Zero-point isotope shift between ²⁰⁵Tl¹⁰B and ²⁰⁵Tl¹¹B

The ³Σ⁻ state of ²⁰⁵Tl¹⁰B, not rotating and with electron spin ignored, is modelled in cm⁻¹ on the whole line by

H = −3.46102 d²/dx² + V, V = 14000y² + 300y³ + 800y⁴ − 300y⁵, y = 1 − e⁻ˣ < 1.

Here x = 1.4(r − 2.26) for a bond length r in Å, and the reduced mass 9.54659 u gives the kinetic coefficient K = 3.46102. V was fitted to CCSD(T)/def2-TZVPP energies from 1.98 to 2.84 Å (rms error 3 cm⁻¹ about its unrounded minimum) and made to keep a single well outside that range; the rounded numbers define H.

For ²⁰⁵Tl¹¹B (reduced mass 10.4481 u) V is the same and K = 3.16239. With E(K) the lowest eigenvalue, bound Δ = E(3.46102) − E(3.16239), and the rms spread of r in ²⁰⁵Tl¹⁰B. All claims are about this model, not about experiment.

Bounds, including derived ones and any figure marked "at least", are rounded outwards (lower ones down, upper ones up). Percentages of Δ come from the printed bounds, and ⟨V⟩ is the printed upper bound less the kinetic energy.

Sturm's theorem gives V ≥ 13990(y + 0.0001)² − 0.08, a Morse curve, so at each K used below

E(K) ≥ 1.0001√(13990K) − K/4 − 0.08.

This is 219.121 for ²⁰⁵Tl¹⁰B and 209.487 for ²⁰⁵Tl¹¹B. The state exp(−px − be⁻ˣ) has kinetic energy Kp/2. For ²⁰⁵Tl¹⁰B, p = 63.21 and b = 63.7 give 109.385537 and ⟨V⟩ ≈ 110.038454, so E ≤ 219.423991, with energy variance 0.2588. For ²⁰⁵Tl¹¹B, p = 66.11 and b = 66.6 give 104.532801 and ⟨V⟩ ≈ 105.240812, so E ≤ 209.773613, with energy variance 0.2151. From V ≥ 14000y² − 2, the next levels are at least 650.5 and 622.1. Temple's inequality subtracts 0.2588/431.08 and 0.2151/412.33, leaving the lower bounds 219.423389 and 209.773090.

Subtracting gives 9.34 ≤ Δ ≤ 9.94 with the Morse bound. But H is linear in K, so E(K) is concave, and the slope Δ/0.29863 lies between those of chords reaching a distance h further out on either side, to fictitious masses. Errors in E are then multiplied by 0.29863/h, while curvature costs more as h grows. With h = 0.5, the Morse formula gives E(3.96102) ≥ 234.356 and E(2.66239) ≥ 192.268, so

(234.356 − 219.423991)/0.5 ≤ Δ/0.29863 ≤ (209.773613 − 192.268)/0.5, or 8.9 ≤ Δ ≤ 10.5.

The table repeats this with three grades of bound on E, each also calculated at the fictitious masses. The last multiplies the trial state by a sextic in y (5 ms per mass), which gives [219.4237510, 219.4237511] and [209.7733839, 209.7733840] for the two real ones.

Δ from | Morse | Temple | Temple, 7 functions
subtraction | [9.34, 9.94] | [9.6497, 9.6510] | [9.6503670, 9.6503672]
h = 2 | [8.2, 12.4] | [8.3, 12.4] | [8.3, 12.4]
h = 0.5 | [8.9, 10.5] | [9.1, 10.4] | [9.1, 10.4]
h = 0.1 | [8.4, 10.8] | [9.36, 9.96] | [9.36, 9.96]
h = 0.03 | [6.3, 12.8] | [9.41, 9.91] | [9.41, 9.90]
h = 0.006 | [−6, 25] | [9.40, 9.91] | [9.43, 9.88]

With the Morse bound, subtraction (6.2% of Δ) beats the best chords (17%, at h = 0.5). With Temple's, subtraction (0.013% of Δ) beats the best chords (5.2%, at h = 0.03). With 7 functions, subtraction (2.1×10⁻⁶% of Δ) beats the best chords (4.7%, at h = 0.006). The table's best ends give 9.6503670 ≤ Δ ≤ 9.6503672 cm⁻¹. The harmonic rule √14000·(√3.46102 − √3.16239) = 9.7107 is too high by at least 0.060; less the Morse term 0.29863/4 it is 9.6360, too low by at least 0.014.

The slope dE/dK is ⟨−d²/dx²⟩. Chords to K = 3.46102 ± 0.003, with 11 functions, put it between 31.5913 and 31.6052, so Heisenberg's inequality gives Var x ≥ 1/(4·31.6052). In the other direction, the sum rule Σₙ(Eₙ − E₀)|x₀ₙ|² = 3.46102 gives Var x ≤ 3.46102/(E₁ − E₀). From V ≥ 14000y² − 2, E₂ ≥ 1076, and Lehmann's method with 10 functions proves E₁ − E₀ ≥ 434.118. Dividing by the scale 1.4 Å⁻¹, the rms spread of r in ²⁰⁵Tl¹⁰B lies in [6.352, 6.378] pm. A grid solution has 6.366 pm, with 0.77% of the sum rule beyond n = 1 (both uncertified). The harmonic value 6.3332 pm is too low by at least 0.018 pm.

Gaps and ratios use the printed bounds unless stated. Intermediate decimals and uncertified values are each rounded from full precision, but the Morse term is subtracted from the harmonic rule as printed.